Moment hierarchy for the mixed-spin (1/2, 1) Heisenberg model on a modulated dice lattice, J = (0.4, −1, 1, 0.8)

Spins 1/2 (A, C and D sites) and 1 (B sites) sit on an infinite dice lattice with a periodic pattern of couplings. Its 2D cell has six sites (A, B, C1, C2, D1, D2), and C1(−1,0) is C1 shifted by (−1,0) cells. Each cell's twelve bonds form four symmetry classes:
class 1, J₁ = 0.4: A–C1, A–C2 (making three-site paths)
class 2, J₂ = −1: B–C1, B–C1(−1,0), B–C2(0,1), B–C2(−1,1) (making one-dimensional strands)
class 3, J₃ = 1: A–D1, A–D1(1,0), A–D2, A–D2(1,0) (making one-dimensional strands)
class 4, J₄ = 0.8: B–D1, B–D2(0,1) (making three-site paths)
H = Σ J Sᵢ·Sⱼ counts each bond once, with ħ = 1. Bound the ground-state energy per site, e.

Bounds and proved ranges are rounded outwards (lower ends down, upper ends up). Gaps and percentages come from the printed numbers.

Let c₁, c₂, c₃, c₄ be the means of ⟨S·S⟩ over each class. Then e = (2/15)c₁ − (2/3)c₂ + (2/3)c₃ + (4/15)c₄. Adding angular momenta shows −c₂ ≥ −1/2 on a bond, 2c₃ + c₄ ≥ −3/2 on a three-arm star (D1, A, A(−1,0), B) and 2c₁ + 2c₃ ≥ −3/2 on a four-arm star (A, C1, C2, D1, D2). Multiplying by 2/3, 4/15 and 1/15 and summing gives e ≥ −0.8334.

Any state bounds e from above. These repeat a unit along the given cell vectors, perhaps with commuting or disjoint gates on top, so that interval arithmetic can evaluate them on the infinite lattice.
optimized unit | repeated by | e ≤
six unentangled spins | (1,0) (0,1) | −0.6 + 10⁻⁶
six spins with 12 commuting gates exp(−iθSᶻSᶻ), one a bond, in local axes | (1,0) (0,1) | −0.6806
one 12-site cluster | (2,0) (0,1) | −0.6636
one 12-site cluster joined by three 4-site gates | (2,0) (0,1) | −0.6923

The matrix ⟨P†Q⟩ over any list of operators is positive semidefinite in every state. A ground state averaged over symmetries keeps its energy, so entries can be equated under translations and 4 point operations, and many vanish or coincide by spin symmetries and time reversal. Optimizing over the remaining entries, or moments, is a semidefinite program, whose dual certificate is verified in interval arithmetic. Lists are centred on A, B, C1 and D1, with 1 included, and reach is the sum of an operator's sites' distances from the centre, in bonds. For example, with A, C1, D1 as sites 0 to 2, the matrix's real part, summed over components, includes
P \ Q | S₀ | S₁ | S₂ | iS₀×S₁ | iS₀×S₂
S₀ | 3/4 | c₁ | c₃ | −c₁ | −c₃
S₁ | c₁ | 3/4 | ⟨S₁·S₂⟩ | c₁ | 0
S₂ | c₃ | ⟨S₁·S₂⟩ | 3/4 | 0 | c₃
iS₀×S₁ | −c₁ | c₁ | 0 | 3/8 − (1/2)c₁ | (1/2)⟨S₁·S₂⟩
iS₀×S₂ | −c₃ | 0 | c₃ | (1/2)⟨S₁·S₂⟩ | 3/8 − (1/2)c₃

rung | operators added (how many at each centre) | moments | e ≥ | relative gap to −0.6923 | uncertified c₁, c₂, c₃, c₄ | seconds
1 | Sᵢ to reach 1 (7+7+4+4) | 18 | −1.5431 | 123% | 0.75, 1.22, −0.75, −1.22 | <0.1
2 | Sᵢ to reach 3 (31+31+25+25) | 101 | −1.5431 | 123% | 0.75, 1.22, −0.75, −1.22 | <0.1
3 | Sᵢ·Sⱼ on bonds to reach 3 (18+18+18+18) | 186 | −0.7899 | 14% | 0.17, 0.49, −0.50, −0.58 | 0.1
4 | Sᵢ×Sⱼ on bonds to reach 3 (18+18+18+18) | 339 | −0.7241 | 4.6% | 0.13, 0.48, −0.36, −0.68 | 0.2
5 | rank-2 SᵢSⱼ on bonds to reach 3 (18+18+18+18) | 339 | −0.7241 | 4.6% | 0.13, 0.48, −0.36, −0.68 | 0.3
6 | products of spins two steps apart to reach 2 (63+63+45+45) | 983 | −0.7112 | 2.7% | 0.13, 0.48, −0.36, −0.64 | 1
7 | three-spin products to reach 2 (60+60+12+12) | 1164 | −0.7078 | 2.2% | 0.15, 0.48, −0.36, −0.63 | 1
8 | Sᵢ to reach 4 (43+43+49+49); Sᵢ×Sⱼ on bonds to reach 5 (42+42+39+39); three-spin products to reach 4 (132+132+84+84) | 4206 | −0.7032 | 1.6% | 0.17, 0.48, −0.35, −0.63 | 30
Rank 2 is the symmetric traceless part of the tensor product, and pairs two steps apart get all three products. Three-spin products live on connected triples, as Sᵢ(Sⱼ·Sₖ) and Sᵢ·(Sⱼ×Sₖ). The levels of a three-arm star require 2c₃ + c₄ ≥ −1.5, but rungs 1, 2 and 3 have −2.72, −2.72 and −1.58. Rung 4 has −1.40.

Starting from rung 7's −0.7078, each group of operators is either dropped or extended by one shell, and the extensions' gains were used to choose rung 8:
operators | e ≥ if dropped | next reach (how many) | moments | e ≥ if extended
Sᵢ | −0.7158 | 4 (43+43+49+49) | 1724 | −0.7069
Sᵢ·Sⱼ on bonds | −0.7083 | 5 (42+42+39+39) | 1533 | −0.7074
Sᵢ×Sⱼ on bonds | −0.7134 | 5 (42+42+39+39) | 1900 | −0.7060
rank-2 SᵢSⱼ on bonds | −0.7078 | 5 (42+42+39+39) | 2269 | −0.7078
products of spins two steps apart | −0.7138 | not run | – | –
three-spin products | −0.7112 | 3 (108+108+72+72) | 1764 | −0.7056
Dropping Sᵢ costs most, 0.008 or 52% of that rung's gap. Of the extensions that were run, that of three-spin products gains most, 0.0022 or 14% of that rung's gap. Adding Sᵢ·Sⱼ on bonds gained 0.7532 at first, but only 0.0005 of that is lost by dropping them now.

Rung 8 raises the −0.8334 worked out above to −0.7032, with a separate certificate that isn't printed. So −0.7032 ≤ e ≤ −0.6923, which is 0.0923 to 0.1032 below the unentangled state's −0.6. Diagonalizing 18 sites with periods (2,−1) (1,1) gives an uncertified −0.7021. Minimizing and maximizing a mean under rung 7 and e ≤ −0.6923 bounds it too.
symmetry-averaged mean | rung 8, uncertified | best trial state | proved range
c₁ | 0.165 | 0.187 | −0.025 to 0.237
c₂ | 0.482 | 0.483 | ≥ 0.428
c₃ | −0.355 | −0.345 | not run
c₄ | −0.628 | −0.621 | −0.749 to −0.491
S·S on A–B (2 steps) | 0.372 | not run | 0.129 to 0.478
S·S on A–A(1,0) (2 steps) | 0.203 | not run | ≥ 0.059
S·S on A–C1(1,0) (3 steps) | 0.170 | not run | ≥ −0.027
S·S on A–C1(0,−1) (3 steps) | 0.180 | not run | not run
S·S on A–A(0,1) (4 steps) | 0.144 | not run | not run

At other values of J₃, rung 7 and a state with commuting gates, its repeating unit and angles chosen afresh for each row, give these bounds, beside the rung's uncertified means:
J₃ | e ≥ | e ≤ | relative gap | c₁ | c₂ | c₃ | c₄ | S·S on A–B
0.25 | −0.5441 | −0.5167 | 5.3% | −0.21 | 0.46 | −0.06 | −0.76 | −0.15
0.5 | −0.5899 | −0.5702 | 3.5% | 0.17 | 0.48 | −0.34 | −0.67 | 0.39
0.75 | −0.6483 | −0.6251 | 3.7% | 0.16 | 0.48 | −0.35 | −0.65 | 0.38
1.25 | −0.7677 | −0.7365 | 4.2% | 0.15 | 0.48 | −0.36 | −0.62 | 0.36
1.5 | −0.8280 | −0.7927 | 4.5% | 0.14 | 0.48 | −0.36 | −0.61 | 0.36
2 | −0.9490 | −0.9057 | 4.8% | 0.14 | 0.48 | −0.36 | −0.60 | 0.35